Whole electrons as constraints: metaboric acid (HOBO) as the B–O2 bond stretches, (8e, 8o)

The model geometry is planar Cs, with these bond lengths in Å: B–O1 1.32; B–O2 1.21; O1–H 0.96. Angles: O1–B–O2 180°, H–O1–B 117°. From there B–O2 is set to r = 1.21, 2.4, 3 and 3.9 Å, the pieces moving rigidly. At each point H is the Coulomb Hamiltonian of 8 electrons in the 8 active orbitals of a ¹A′ CASSCF/cc-pVDZ solution, with 7 inner orbitals (6 a′, 1 a″) kept full. This finite model is defined by its integrals in double precision, and its lower bounds say nothing about the continuum.

The active orbitals are rotated to diagonalize their Löwdin population on one side of the bond, A (O1, B and H), assigned to A if that exceeds ½, and made natural within each side. At 3.9 Å, A has orbitals 1, 2, 3, 4 and 5 of these (Cs labels):
1 (a′): σ(O1–H); O1 2p 60%, H 1s 29%
2 (a′): on B; B 2s 73%, B 2p 25%
3 (a′): B 2p
4 (a″): B 2pπ
5 (a′): σ*(O1–H); H 1s 62%, O1 2p 22%
6 (a′): O2 2p
7 (a″): O2 2pπ
8 (a′): O2 2p

E(r) is H's lowest singlet eigenvalue, in millihartree (mEh) from −175.223 hartree, and the stretching energy is E(3.9 Å) − E(1.21 Å). Do the density-matrix lower bounds share out fractions of an electron, and what does it buy to forbid that?

Energy bounds are rounded outwards (lower ones down, upper ones up). The gaps and percentages that follow come from the printed numbers.

⟨H⟩ is linear in the one- and two-electron density matrices (the moments), so its minimum under conditions that every state obeys is a lower bound, here certified in interval arithmetic. The minimizing moments are called the optimum. With annihilators a, occupations n = a†a and their total N, ⟨B†B⟩ ≥ 0 for any linear combination B of monomials aa (D), a†a† (Q) or a†a (G). For aaa (T1) or a†aa (T2), the three-electron terms cancel in ⟨B†B + BB†⟩ ≥ 0. The moments are spin-invariant, and obey the sum rules ⟨X(N − 8)⟩ = ⟨XS_z⟩ = 0 for X = 1 or a†a.

A count K, meaning a sum of occupations with integer coefficients, has integer eigenvalues, so ⟨(K − j)(K − j − 1)⟩ ≥ 0 for every whole j. This cut is linear in the moments. It says that if ⟨K⟩ has the fractional part f, then K's variance is at least f(1 − f), where G only asks for 0.

Full CI gives a numerically exact trial state Ψ, and a stretching energy of 358.01 mEh. Each lower bound below is followed by its gap to the trial energy, as a share of that. N_A counts the active electrons on A, and is listed by its mean and variance (rounded and uncertified). A ! marks a variance that no state could have.
r | E ≤ | N_A in Ψ | E ≥ by DQG | its N_A | E ≥ by DQG+T1+T2 | its N_A
1.21 Å | −0.408 | 4.193, 0.822 | −4.03 (1.0%) | 4.195, 0.804 | −0.858 (0.13%) | 4.194, 0.817
2.4 Å | 332.96 | 3.808, 0.241 | 312.2 (5.8%) | 3.806, 0.197 | 330.52 (0.68%) | 3.803, 0.231
3 Å | 356.638 | 3.986, 0.017 | 352.23 (1.2%) | 3.946, 0.022 ! | 356.510 (0.036%) | 3.985, 0.017
3.9 Å | 357.602 | 3.999, 0.001 | 355.21 (0.67%) | 3.976, 0.001 ! | 357.592 (0.0028%) | 3.999, 0.001
So at 3.9 Å, DQG shares the charge between the sides as no state or mixture of states could.

At 3.9 Å, Ψ has the leading weights |22000220⟩ 0.635, |22000202⟩ 0.154, |22000022⟩ 0.149, |20200220⟩ 0.020 (digits are occupations), and the mean occupations 1.98, 1.89, 0.06, 0.05, 0.02, 1.68, 1.67, 0.65. The DQG optimum has 1.98, 1.85, 0.07, 0.05, 0.02, 1.68, 1.68, 0.66. Another singlet lies within 1 mEh of Ψ, so a difference in occupations need not be an error. A search over coefficients 0 and ±1 now adds, at first one at a time, cuts that are violated by over 0.001 (n with no arrow counts both spins). Each line describes the optimum under the cuts above it, only the first few are shown, and a sum marked ≈ was taken before rounding. From DQG, each line's cut is the best of up to six tried, except an opening one for N_A.

From DQG, where E ≥ 355.21:
K = N_A = n₁ + n₂ + n₃ + n₄ + n₅ has the mean 1.981 + 1.852 + 0.072 + 0.052 + 0.018 ≈ 3.976 and, from its terms' variances and covariances, the variance 0.037 + 0.233 + 0.134 + 0.101 + 0.035 + 2(0.022 − 0.021 − 0.002 − 0.036 − 0.134 − 0.096 − 0.018 − 0.004 + 0.019 − 0.001) ≈ 0.001, below 0.976×0.024 = 0.023 (in Ψ, 3.999 and 0.001). Imposing ⟨(K − 3)(K − 4)⟩ ≥ 0 gives E ≥ 356.271, with 44% of the gap closed.
K = n₂ + n₃↓ + n₄↑ + n₆ + n₇ + n₈ − n₁ − n₅ has the mean 3.944 and the variance 0.039, below 0.944×0.056 = 0.053 (in Ψ, 3.947 and 0.051). Imposing ⟨(K − 3)(K − 4)⟩ ≥ 0 gives E ≥ 356.427, with 51% of the gap closed so far.
K = n₆↑ + n₇↑ + n₈ has the mean 2.3216 and the variance 0.2095, below 0.3216×0.6784 = 0.2182 (in Ψ, 2.3234 and 0.2188). Imposing ⟨(K − 2)(K − 3)⟩ ≥ 0 gives E ≥ 356.454, with 52% of the gap closed so far.
K = n₁ + n₅ + n₆ + n₇↓ + n₈ − n₂ − n₃↓ − n₄ has the mean 3.199 and the variance 0.149, below 0.199×0.801 = 0.159 (in Ψ, 3.195 and 0.169). Imposing ⟨(K − 3)(K − 4)⟩ ≥ 0 gains next to nothing.
K = n₂ + n₃↑ + n₄↓ has the mean 1.9429 and the variance 0.0493, below 0.9429×0.0571 = 0.0538 (in Ψ, 1.9463 and 0.0510). Imposing ⟨(K − 1)(K − 2)⟩ ≥ 0 gives E ≥ 356.674, with 61% of the gap closed so far.

At 2.4 Å, the orbitals are 1 [σ(O1–H), a′], 2 [on B, a′], 3 [B 2p, a′], 4 [B 2pπ, a″], 5 [σ*(O1–H), a′], 6 [O2 2pπ, a″], 7 [O2 2p, a′] and 8 [O2 2p, a′], with the first 5 on A. Ψ has the leading weights |22000220⟩ 0.331, |21100211⟩ 0.239, |21000221⟩ 0.194, |21010121⟩ 0.099, and the mean occupations 1.98, 1.35, 0.31, 0.14, 0.02, 1.83, 1.66, 0.71. The DQG optimum has 1.98, 1.32, 0.33, 0.16, 0.02, 1.80, 1.63, 0.76.

From DQG, where E ≥ 312.2:
K = n₁↑ + n₃↓ + n₅↑ has the mean 1.1645 and the variance 0.1296, below 0.1645×0.8355 = 0.1374 (in Ψ, 1.1556 and 0.1316). Imposing ⟨(K − 1)(K − 2)⟩ ≥ 0 gives E ≥ 312.8, with 2.9% of the gap closed.
K = n₁↑ + n₄↓ + n₅↑ has the mean 1.0804 and the variance 0.0676, below 0.0804×0.9196 = 0.0739 (in Ψ, 1.0710 and 0.0662). Imposing ⟨(K − 1)(K − 2)⟩ ≥ 0 gives E ≥ 313.33, with 5.4% of the gap closed so far.
K = n₁↑ + n₂↓ + n₅↑ − n₁↓ − n₅↓ has the mean 0.6559 and the variance 0.2195, below 0.6559×0.3441 = 0.2257 (in Ψ, 0.6773 and 0.2192). Imposing ⟨K(K − 1)⟩ ≥ 0 gives E ≥ 313.55, with 6.5% of the gap closed so far.

The lower bounds after up to 37 such cuts each (at most 12 a round), with the share of each gap that the cut for N_A alone closes, and that all of them close (– if the search found none violated by over 0.001 at the start, or there was no gap):
r | DQG and cuts | N_A alone | all cuts | DQG+T1+T2 and cuts | N_A alone | all cuts
1.21 Å | −4.02 (1.0%) | – | 0.3% | −0.858 (0.13%) | – | –
2.4 Å | 313.65 (5.4%) | – | 7.0% | 330.52 (0.68%) | – | –
3 Å | 353.64 (0.84%) | 21% (E ≥ 353.15) | 32% | 356.510 (0.036%) | – | –
3.9 Å | 356.674 (0.26%) | 44% (E ≥ 356.271) | 61% | 357.592 (0.0028%) | – | –

At 3.9 Å, DQG with cuts (14 s, the whole search included) is still looser than DQG+T1+T2 without (7.1 s). In this orbital space the stretching energy is at least 355.21 − (−0.408) = 355.618 mEh by DQG, and at least 357.592 − (−0.408) = 358 by DQG+T1+T2.